Sums of squares for a spin-½ chain with XIX, XYY, YYX, XZ and ZX terms

Each site n ∈ ℤ has a spin ½, with Pauli matrices Xₙ, Yₙ, Zₙ, and

H = Σₙ [−XₙXₙ₊₂ + 0.25 (XₙYₙ₊₁Yₙ₊₂ + YₙYₙ₊₁Xₙ₊₂) + 0.5 (XₙZₙ₊₁ + ZₙXₙ₊₁)].

Bound the ground-state energy per site, e, by writing H as a constant plus squares.

Bounds are rounded outwards (lower ones down, upper ones up), but values after ≈ are rounded to the nearest. Gaps come from the printed numbers.

Term by term, e ≥ −2.5. Anticommuting terms do better, with a term shared among its translates where that helps: (0.25X₁Z₂ + 0.25X₂Y₃Y₄ + 0.25X₂Z₃)² = 0.1875 and (−X₁X₃ + 0.125Y₁Y₂X₃ + 0.125Y₂Y₃X₄ + 0.5Z₃X₄)² = 1.28125, so e ≥ −√0.1875 − √1.28125 ≥ −1.565.

A square A†A has a nonnegative mean, and a Pauli string's lies in [−1, 1]. Write ≃ for equality once summed over translates.
A = 3 + 2X₂Z₃ − 2X₁X₃ + X₂Y₃Y₄ has A†A = 18 + 12X₂Z₃ − 12X₁X₃ + 6X₂Y₃Y₄ ≃ 18 + 12X₁Z₂ − 12X₁X₃ + 6X₁Y₂Y₃.
B = 6 + 4Z₂X₃ − 4X₂X₄ + Y₁Y₂X₃ + Y₃Y₄X₅ has B†B = 70 + 48Z₂X₃ − 48X₂X₄ + 12Y₁Y₂X₃ + 12Y₃Y₄X₅ ≃ 70 + 48Z₁X₂ − 48X₁X₃ + 24Y₁Y₂X₃.
The summand of H is then ≃ (1/24) A†A + (1/96) B†B − 71/48, so e ≥ −71/48 ≈ −1.4792.

Matrix-product states of bond dimension χ give e ≤ −1.307 (χ = 2), −1.3113 (χ = 4) and −1.3116 (χ = 8 to 32). From its unrounded means, the best has ⟨A†A⟩ = 2.26 and ⟨B†B⟩ = 7.0. With their weights these contribute 0.094 + 0.073 = 0.167, which up to rounding is its excess over −71/48. The best product state found has −1.2071, which puts the correlation energy at about 0.1045. Gaps to −1.3116 below are fractions of that.

A semidefinite program finds the best squares built from all strings, of limited length, in a window of sites, with leftover terms of H bounded by their size:

most factors | most sites spanned | window | strings | e ≥ | gap | time
1 | 1 | 4 | 13 | −2.5 | 11× | 0.01 s
1 | 1 | 12 | 37 | −2.5 | 11× | 0.02 s
2 | 2 | 4 | 40 | −1.395 | 80% | 0.03 s
2 | 2 | 10 | 112 | −1.345 | 32% | 0.3 s
2 | 3 | 6 | 100 | −1.333 | 20% | 0.2 s
3 | 3 | 4 | 112 | −1.388 | 73% | 0.1 s
3 | 3 | 6 | 208 | −1.331 | 19% | 2 s
2 | 3 | 10 | 184 | −1.3201 | 8.1% | 2 s

So −1.3201 ≤ e ≤ −1.3116. The lower bound comes from the row (2, 3, 10), by a separate certificate that is not printed. The row (2, 3, 6) falls from −1.333 to −1.338 when the squares may not use Yₙ anywhere, −1.336 without XₙYₙ₊₁, −1.336 without YₙXₙ₊₁, −1.336 without XₙXₙ₊₁, −1.336 without Xₙ, −1.335 without XₙZₙ₊₁, −1.335 without ZₙXₙ₊₁ and −1.335 without Zₙ. Other strings, which it uses no more than these, were not tested.

uncertified mean | best row's optimum | trial state
XₙXₙ₊₂ | 0.715 | 0.714
XₙYₙ₊₁Yₙ₊₂ | −0.201 | −0.210
YₙYₙ₊₁Xₙ₊₂ | −0.201 | −0.210
XₙZₙ₊₁ | −0.505 | −0.493
ZₙXₙ₊₁ | −0.505 | −0.493